Certified correlations of the spin-(½, 1, 1, ½) Heisenberg orthogonal-dimer chain

Each cell n ∈ ℤ has spins aₙ, bₙ, cₙ and dₙ of lengths ½, 1, 1 and ½ (ħ = 1), and

H = Σₙ [aₙ·bₙ + aₙ·cₙ + bₙ·dₙ + cₙ·dₙ + 0.25 (bₙ·cₙ + dₙ·aₙ₊₁)].

Bound the mean of O = aₙ·bₙ, averaged over n, in every ground state, and then other correlations.

Bounds are rounded outwards (lower ones down, upper ones up). Widths come from the printed bounds.

The spectrum of O runs from −1 to 0.5. A matrix-product state of bond dimension χ = 48 has energy at most U = −2.7753 per cell. A ground state of H is a trial state for H + tΣₙO, so if that operator's energy is at least L(t), then t⟨O⟩ ≥ L(t) − U.

For t = 0.25, that operator is the sum of the translates of

K = 1.25 a₁·b₁ + a₁·c₁ + b₁·d₁ + c₁·d₁ + 0.25 b₁·c₁ + 0.25 d₁·a₂.

The sectors of K begin at −2.884 for total spin ½, −2.984 for 3/2, −0.811 for 5/2 and 2.4375 for 7/2. So ⟨O⟩ ≥ (−2.984 + 2.7753)/0.25 ≥ −0.835.

For t = −0.25, take

K = 0.75 a₁·b₁ + a₁·c₁ + b₁·d₁ + c₁·d₁ + 0.25 b₁·c₁ + 0.25 d₁·a₂.

The sectors of K begin at −2.511 for total spin ½, −2.6111 for 3/2, −0.719 for 5/2 and 2.1875 for 7/2. So ⟨O⟩ ≤ (−2.612 + 2.7753)/(−0.25) ≤ −0.653.

Averaged over translations, any state's density matrix on the consecutive sites a₁, b₁, c₁, d₁, a₂, b₂, c₂, d₂, a₃ (written a₁…a₃) has equal marginals on its first and last five spins. Minimizing the energy over all such matrices, at round values of t picked with hindsight from the optimization below, gives:

t | L(t) | ⟨O⟩
−0.5 | −2.455 | ≤ −0.640
−0.2 | −2.6386 | ≤ −0.683
−0.1 | −2.7086 | ≤ −0.667
0.1 | −2.8583 | ≥ −0.830
0.2 | −2.9372 | ≥ −0.810
0.5 | −3.186 | ≥ −0.822

With t optimized for each side (in places only coarsely), and shown rounded, the interval closes as follows. Each row rests on separate certificates, which are not printed. Widths are fractions of the operator's spectral range.

best cluster tried of each length, by L(0) | L(0) | best t found (lower, upper) | ⟨O⟩ | width | time
a₁…a₂ | −2.788 | 0.45, −0.228 | −0.834 to −0.656 | 12% | 0.6 s
d₁…a₃ | −2.7848 | 0.29, −0.225 | −0.820 to −0.669 | 10% | 0.2 s
c₁…a₃ | −2.7848 | 0.29, −0.225 | −0.819 to −0.669 | 10% | 0.4 s
a₁…d₂ | −2.7848 | 0.29, −0.228 | −0.819 to −0.670 | 9.9% | 1 s
a₁…a₃ | −2.78191 | 0.236, −0.19 | −0.809 to −0.683 | 8.4% | 3 s

Without any U, a₁…a₃ allows −1 to 0.5; with U = −1.812 (χ = 1), −1 to 0.282; with U = −2.535 (χ = 2), −0.992 to −0.273; with U = −2.7701 (χ = 4), −0.827 to −0.660; with U = −2.7729 (χ = 8), −0.818 to −0.672.

The same method bounds other means. The last two columns, from the density matrix that gives L(0) and from the trial state, are uncertified.

operator | spectral range | proved on a₁…a₃ | width | at L(0) | trial state
aₙ·bₙ | 1.5 | −0.809 to −0.683 | 8.4% | −0.749 | −0.749
bₙ·cₙ | 3 | 0.974 to 1 | 0.87% | 1.000 | 1.000
dₙ·aₙ₊₁ | 1 | −0.181 to −0.101 | 8.0% | −0.142 | −0.115
(bₙ·cₙ)² | 3 | 1 to 1.0095 | 0.32% | 1.0000 | 1.0000
cₙ·aₙ₊₁ | 1.5 | 0.275 to 0.404 | 8.6% | 0.363 | 0.287
aₙ·dₙ | 1 | 0.2461 to 0.25 | 0.39% | 0.2497 | 0.2496
cₙ·bₙ₊₁ | 3 | −1.177 to −0.727 | 15% | −1.046 | −0.812
aₙ·aₙ₊₁ | 1 | −0.167 to −0.076 | 9.1% | −0.126 | −0.099
aₙ·bₙ₊₁ | 1.5 | 0.226 to 0.400 | 12% | 0.359 | 0.275

These averages over n have consequences. The spins aₙ and bₙ are entangled for at least some n, as −0.683 < −0.5, the limit for separable states. The term 0.25 bₙ·cₙ has a positive mean energy, at least 0.243.